Bounds on ground-state correlations in the attractive Hubbard model on a two-dimensional net with 12-rings and five sites per cell at n = 1

Spin-½ electrons move on an infinite two-dimensional lattice with sites A, B, C, D and E in each cell. Each cell's bonds, with the far end's cell offset in brackets, are of four types:
  α: A–C, B–D
  β: A–D
  γ: C–E, B–E(0,1)
  δ: E–E(1,1)
Coordination numbers are 2 for A, B, C and D, and 4 for E.

  H = −Σ_bonds t T_ij + Σ_sites (U/2) q_i²,

with T_ij = Σ_σ (c†_iσ c_jσ + h.c.) and q_i = n_i − 1. Here t = 1 and U = −8. There is n = 1 electron per site, and e is the ground-state energy per site. What can be proved about ⟨q(E00)²⟩ and ⟨S(B00)·S(D00)⟩, with S_i the spin at i, and about other local means, in any ground state averaged over the translations and point symmetries of H? Sites are named by position, so B10 is site B of cell (1,0).

Bounds and proved ranges are rounded outwards (lower ends down, upper ends up). Percentages and ratios come from the printed numbers.

Averaging also over spin rotations and the particle–hole symmetry changes none of the means bounded here. The state's expectation values (moments) have the given density, and obey four more kinds of constraint. Minimizing and maximizing a mean over all symmetric moments that do so is a semidefinite program, whose dual certifies the range.

Positivity: ⟨O†O⟩ ≥ 0 for every O on one bond, and for all linear combinations of the following. Operators are taken from windows: those of radius 0 to 3, counted in bonds, around the site B00 hold 1, 3, 7 and 15 sites. The largest supplies c_i; b_i. That of radius 2 supplies S_i; {n_i, n_i²}; c_i c_i; c†_i c_j; c_i c_j; q_i c_j; S_i c_j; c†_i c_j c_j; S_i S_j; S_i c_l. Here a pair i, j is a bond; l is two bonds from i; b_iσ = (2n_i,−σ − 1)c_iσ. Adjoints and all spin components are included. Positivity is also imposed for all O on the sites B00 C01 E01, A00 B00 D00, A00 C00 E00, B00 E01 E12 and E00 E11 E22. These involve 793 moments and give e ≥ −4.4193.

Energy: a ground state lies below every trial state. Uncorrelated sites, filled at random so as to minimize just the on-site terms, have energy −4. A BCS state (on-site pair amplitudes up to 0.47, densities that differ by up to 0.09 on equivalent sites) gives e ≤ −4.2923. Separate strips holding 17/18 of the bonds, in matrix-product states of bond dimension 120, give e ≤ −4.3503. So the moments' energy is held below −4.3503.

Stationarity: ⟨[H, O]⟩ = 0 for every number-conserving O. A search among O of low degree gave 34 independent equations with no new moments, raising the bound to −4.4175. Of six simple examples, the three most violated without stationarity follow. We write P_ij = c†_i↑ c†_i↓ c_j↓ c_j↑ + h.c., X_ij = Σ_σ (c†_iσ c_jσ + h.c.)(n_i,−σ − ½), Y_ij = Σ_σ (c†_iσ c_jσ + h.c.)(n_i,−σ − n_j,−σ)², S_ij = ½ c†_i σ c_j + h.c. (σ being the Pauli matrices) and R_kij = c†_k↑ c†_k↓ (c_i↓ c_j↑ + c_j↓ c_i↑) + h.c.
O = Σ_σ (n_i,−σ − ½) c†_iσ c_jσ − h.c., with i = E22, j = E11, gives after merging equivalent terms
  −1 + 2⟨q(E11)²⟩ + 2⟨X(E11,B21)⟩ − ⟨q(E11) q(E22)⟩ + 4⟨S(E11)·S(E22)⟩ + 2⟨P(E11,E22)⟩ − 4⟨Y(E11,E22)⟩ + ⟨X(E00,E22)⟩ − ⟨q(E22) T(E11,B21)⟩ + 4⟨S(E22)·S(E11,B21)⟩ + 2⟨R(E22,E11,B21)⟩ − 0.5⟨q(E22) T(E11,E33)⟩ + 2⟨S(E22)·S(E11,E33)⟩ + ⟨R(E22,E11,E33)⟩ = 0.
Without stationarity, the moments found at the lowest and highest ⟨q(E00)²⟩ make it −2.09 and 1.92.
O = Σ_σ (n_i,−σ − ½) c†_iσ c_jσ − h.c., with i = E01, j = C01, gives after merging equivalent terms
  −1 + 2⟨q(E01)²⟩ + ⟨X(E01,A01)⟩ − ⟨q(C01) q(E01)⟩ + 4⟨S(C01)·S(E01)⟩ + 2⟨P(C01,E01)⟩ − 4⟨Y(C01,E01)⟩ − ⟨q(E01) T(C01,E12)⟩ + 4⟨S(E01)·S(C01,E12)⟩ + 2⟨R(E01,C01,E12)⟩ − 0.5⟨q(E01) T(B00,C01)⟩ + 2⟨S(E01)·S(B00,C01)⟩ + ⟨R(E01,B00,C01)⟩ = 0.
Without stationarity, the moments found at the lowest and highest ⟨q(E00)²⟩ make it −0.98 and 1.57.
O = Σ_σ (n_i,−σ − ½) c†_iσ c_jσ − h.c., with i = C01, j = E01, gives after merging equivalent terms
  −1 + 2⟨q(C01)²⟩ − ⟨q(C01) q(E01)⟩ + 4⟨S(C01)·S(E01)⟩ + 2⟨P(C01,E01)⟩ − 4⟨Y(C01,E01)⟩ + 2⟨X(C01,E12)⟩ + ⟨X(B00,C01)⟩ − 0.5⟨q(C01) T(A01,E01)⟩ + 2⟨S(C01)·S(A01,E01)⟩ + ⟨R(C01,A01,E01)⟩ = 0.
Without stationarity, the moments found at the lowest and highest ⟨q(E00)²⟩ make it −0.54 and 1.29.

Stability: the state is a ground state of H − μN for some chemical potential μ, so ⟨O†[H − μN, O]⟩ ≥ 0. This is imposed for linear combinations of one-site operators from the window of radius 2. Particle–hole symmetry allows μ = 0, so they may add or remove particles. For Hermitian O it is the sum rule ⟨[O, [H, O]]⟩ ≥ 0:
  O = q(E00) gives 2⟨T(C00,E00)⟩ + 2⟨T(E00,E11)⟩ ≥ 0.

The table has the proved ranges as constraints are added, and then as some are weakened again.
constraints | ⟨q(E00)²⟩ | ⟨S(B00)·S(D00)⟩ | seconds
single bonds and energy | 0.174 to 1.000 | −0.3851 to 0.0711 | 0.1
positivity and energy | 0.676 to 0.976 | −0.0879 to −0.0018 | 3
+ stationarity | 0.730 to 0.933 | −0.0512 to −0.0112 | 3
+ stability | 0.738 to 0.933 | −0.0470 to −0.0112 | 3
all four, with the mean-field ceiling −4.2923 | 0.700 to 0.966 | −0.0487 to −0.0009 | 3
no energy ceiling | 0.692 to 1.000 | −0.0494 to 0.0049 | 4
no energy ceiling and no stability | 0.000 to 1.000 | −0.6941 to 0.2500 | 2
For ⟨q(E00)²⟩, stationarity narrows the range by 32%, and stability then narrows it by 3.9%. With no ceiling it is 1.6 times as wide, and there stability cuts 69% of the range. For ⟨S(B00)·S(D00)⟩, stationarity narrows the range by 54%, and stability then narrows it by 11%. With no ceiling it is 1.5 times as wide, and there stability cuts 94% of the range.

With all constraints, the proved ranges are these, beside uncertified values.
mean | bonds apart | proved range | best trial state | mean field
⟨q(E00)²⟩ | 0 | 0.738 to 0.933 | 0.900 | 0.890
⟨q(B00)²⟩ | 0 | 0.871 to 0.953 | 0.928 | 0.941
⟨q(A00)²⟩ | 0 | 0.866 to 0.955 | 0.928 | 0.940
⟨T(B00,D00)⟩ | 1 | 0.295 to 0.935 | 0.672 | 0.485
⟨T(A00,D00)⟩ | 1 | 0.031 to 0.935 | 0.554 | 0.484
⟨T(B00,E01)⟩ | 1 | 0.197 to 0.798 | 0.536 | 0.470
⟨T(E00,E11)⟩ | 1 | −0.003 to 0.947 | 0.336 | 0.456
⟨S(B00)·S(D00)⟩ | 1 | −0.0470 to −0.0112 | −0.0284 | −0.0220
⟨S(A00)·S(D00)⟩ | 1 | −0.051 to 0.002 | −0.023 | −0.022
⟨S(E00)·S(E11)⟩ | 1 | −0.066 to 0.014 | −0.013 | −0.019
⟨S(B00)·S(E01)⟩ | 1 | −0.045 to −0.005 | −0.022 | −0.021
⟨q(B00) q(D00)⟩ | 1 | −0.922 to 0.267 | −0.665 | −0.031
⟨q(E00) q(E11)⟩ | 1 | −0.886 to 0.782 | −0.300 | −0.026
⟨q(A00) q(D00)⟩ | 1 | −0.919 to 0.722 | −0.498 | −0.032
⟨q(B00) q(E01)⟩ | 1 | −0.857 to 0.470 | −0.490 | −0.028
⟨q(E00) q(E22)⟩ | 2 | −0.929 to 0.930 | 0.103 | 0.0003

The sign of the spin correlation is antiferromagnetic for ⟨S(B00)·S(D00)⟩ and ⟨S(B00)·S(E01)⟩, and left open for ⟨S(A00)·S(D00)⟩ and ⟨S(E00)·S(E11)⟩. The ranges exclude none of the mean-field values. The energy itself is known to 19% of the 0.3503 gained over the uncorrelated sites: −4.4175 ≤ e ≤ −4.3503.